Inner projections for two anyons with statistics parameter 1/2 in a trap, with van der Waals repulsion

Two anyons in a plane gain the phase exp(iπα), α = 1/2, on exchange, and their wavefunction vanishes at contact. They have H = ½(p₁² + p₂² + r₁² + r₂²) + V in oscillator units, with V = 200/r⁶ at distance r. E is the second level with relative angular momentum −2 + α and an unexcited centre of mass.

Bounds are rounded outwards (lower ones down, upper ones up). Gaps come from the printed numbers.

Write the state as f(r) times the free r^(3/2) exp(−r²/4). On f, H = 7/2 + K + V, and means ⟨…⟩ have the weight r⁴ exp(−r²/2). Here Krᵏ = k rᵏ − k(k + 3) rᵏ⁻², so Kr = −4/r + r, Kr² = −10 + 2r² and Kr³ = −18r + 3r³. Its levels are 0, 2, 4, 6, … ⟨Krᵏ⟩ = 0 and ⟨r⟩ = μ = (8/3)√(2/π) ≈ 2.127692 give ⟨r⁻¹⟩ = (1/4)μ, ⟨r²⟩ = 5, ⟨r³⟩ = 6μ, ⟨r⁴⟩ = 35, ⟨r⁵⟩ = 48μ, ⟨r⁶⟩ = 315, ⟨r⁷⟩ = 480μ, ⟨r⁸⟩ = 3465, ⟨r⁹⟩ = 5760μ, ⟨r¹⁰⟩ = 45045, ⟨r¹¹⟩ = 80640μ and ⟨r¹²⟩ = 675675.

Schwarz's inequality gives V ≥ |g⟩⟨g|/⟨g²/V⟩ for any g. Choosing g = (K − ε)f makes this weaker repulsion solvable: it lifts as many of K's levels above ε as the quadratic form G = ⟨fg⟩ + ⟨g²/V⟩ has negative directions. Try f = 1 − (1/5)r², with Kf = 2 − (2/5)r² and 1/V = r⁶/200:
⟨f²⟩ = ⟨1 − (2/5)r² + (1/25)r⁴⟩ = 1 − 2 + 7/5 = 2/5
⟨r⁶f²⟩ = ⟨r⁶ − (2/5)r⁸ + (1/25)r¹⁰⟩ = 315 − 1386 + 9009/5 = 3654/5.
So G = (1827/500)(ε − 2)² − (2/5)(ε − 2), negative from 2.000 to 2.109. Hence E − 7/2 ≥ 2.109.

At ε = 3.843, one of two levels must be lifted:
f = 1 − 1.506r + 0.8228r² − 0.1409r³
g = 6.024/r − 12.071 + 6.817758r − 1.5164204r² + 0.1187787r³
⟨fg⟩ ≈ −0.0560185
⟨g²/V⟩ ≈ 0.0559726.
G ≈ −0.0000459 < 0, so E − 7/2 ≥ 3.843. Bazley's projection on 2, 3, 4, 8 and 16 of K's eigenfunctions gives 2.609, 3.767, 3.795, 3.876 and 3.9279.

Building f from the first n of 1, r, r², …, with Rayleigh–Ritz in r, r², r³, …, encloses E − 7/2. Gaps are relative to V's shift of this level, about 1.93.
n | lower | upper | gap | time
3 | 2.87 | 8.31 | 282% | 20 ms
4 | 3.84 | 4.04 | 10% | 20 ms
6 | 3.902 | 3.963 | 3.2% | 30 ms
8 | 3.924 | 3.941 | 0.88% | 40 ms
12 | 3.9290 | 3.9311 | 0.11% | 80 ms
16 | 3.92968 | 3.93000 | 0.017% | 0.11 s
24 | 3.9298302 | 3.9298389 | 0.00045% | 0.26 s
So 7.4298302 ≤ E ≤ 7.4298389.